Anticommutation bounds for Ising bonds with mixed axes in a field on a polyhedron of 3 triangles, 3 quadrilaterals, 3 pentagons and 1 hexagon

With Pauli matrices X, Y, Z on 13 sites, H is the sum of
2XᵢXⱼ on i–j = 1–4, 6–7, 11–12
2ZᵢZⱼ on i–j = 1–2, 1–5, 2–3, 2–8, 3–4, 3–13, 4–5, 5–6, 5–7, 5–11, 5–12, 6–9, 7–8, 8–9, 9–10, 10–11, 10–13, 12–13
−Zᵢ on every site
Bound its lowest eigenvalue E₀.

Bounds, including those on the stars' eigenvalues, are rounded outwards (lower ones down, upper ones up). Percentages come from the printed bounds.

The 34 terms alone give E₀ ≥ −21×2 − 13×1 = −55. If strings P anticommute in pairs, (Σ cP)² = Σ c². Split H into such groups, and add up their minima:
  2X₁X₄ + 2Z₁Z₂ ≥ −√8
  2X₆X₇ + 2Z₅Z₆ ≥ −√8
  2X₁₁X₁₂ + 2Z₅Z₁₁ ≥ −√8
  the 28 terms left, one by one, ≥ −43
So E₀ ≥ −3×√8 − 15×2 − 13×1 ≥ −51.486.

Halving some terms between two groups does better:
  X₁X₄ + 2Z₃Z₄ ≥ −√5
  X₁X₄ + 2Z₄Z₅ ≥ −√5
  X₆X₇ + 2Z₅Z₆ ≥ −√5
  X₆X₇ + 2Z₅Z₇ ≥ −√5
  X₁₁X₁₂ + 2Z₁₀Z₁₁ ≥ −√5
  X₁₁X₁₂ + 2Z₁₂Z₁₃ ≥ −√5
  the 25 terms left, one by one, ≥ −37
So E₀ ≥ −6×√5 − 12×2 − 13×1 ≥ −50.417.

Or split H into stars, each with the field on a site and half of each of its bonds. Their lowest eigenvalues are at least −3.163 for {1,4,6,7,11,12}, −4 for {2,3,8,9,10,13} and −7 for {5}, so E₀ ≥ −49.978.

From above, take a stabilizer state with Z₁ = Z₂ = Z₄ = Z₆ = Z₇ = Z₉ = Z₁₁ = Z₁₂ = Z₁₃ = +1 and Z₁Z₅ = Z₂Z₃ = Z₂Z₈ = Z₉Z₁₀ = −1. Then Z₃Z₄ = Z₂Z₃·Z₂·Z₄ = −1, Z₃Z₁₃ = Z₂Z₃·Z₂·Z₁₃ = −1, Z₄Z₅ = Z₁Z₅·Z₁·Z₄ = −1, Z₅Z₆ = Z₁Z₅·Z₁·Z₆ = −1, Z₅Z₇ = Z₁Z₅·Z₁·Z₇ = −1, Z₅Z₁₁ = Z₁Z₅·Z₁·Z₁₁ = −1, Z₅Z₁₂ = Z₁Z₅·Z₁·Z₁₂ = −1, Z₇Z₈ = Z₂Z₈·Z₂·Z₇ = −1, Z₈Z₉ = Z₂Z₈·Z₂·Z₉ = −1, Z₁₀Z₁₁ = Z₉Z₁₀·Z₉·Z₁₁ = −1, Z₁₀Z₁₃ = Z₉Z₁₀·Z₉·Z₁₃ = −1, Z₁Z₂ = Z₁·Z₂ = +1 (frustrated), Z₆Z₉ = Z₆·Z₉ = +1 (frustrated), Z₁₂Z₁₃ = Z₁₂·Z₁₃ = +1 (frustrated), Z₃ = Z₂Z₃·Z₂ = −1 (frustrated), Z₅ = Z₁Z₅·Z₁ = −1 (frustrated), Z₈ = Z₂Z₈·Z₂ = −1 (frustrated) and Z₁₀ = Z₉Z₁₀·Z₉ = −1 (frustrated). The other 3 terms average 0, as each anticommutes with one of these (X₁X₄ with Z₁, X₆X₇ with Z₆, X₁₁X₁₂ with Z₁₁). So E₀ ≤ −15×2 − 9×1 + 4×1 + 3×2 = −29.

A Lanczos vector on 8192 states certifies E₀ ≤ −29.97366. Relative to that upper bound, the groups are 68% off, the stars 67% and the stabilizer state 3.2%. A moment bound minimizes ⟨H⟩ requiring only ⟨O†O⟩ ≥ 0, for O in the span of 1 and:
  the 39 single Paulis (21 moments after symmetry): E₀ ≥ −36.924, 23% off
  the 34 terms, knowing only which anticommute (Lovász): E₀ ≥ −49.595, 65% off
  the terms, with their true products (86 moments): E₀ ≥ −32.048, 6.9% off
  + all strings on a site or bond (122 moments, 0.1 s): E₀ ≥ −29.9737, <0.001% off
  + products of touching terms (278 moments, 0.4 s): E₀ ≥ −29.9737, <0.001% off
  + products of any two terms (1584 moments, 55 s): E₀ ≥ −29.9737, <0.001% off

Uncertified means of each type of term:
term | Lovász | last relaxation | a ground state
XX | −0.196 | −0.316 | −0.316
ZZ | −0.987 | −0.650 | −0.650
Z | 0.991 | 0.361 | 0.361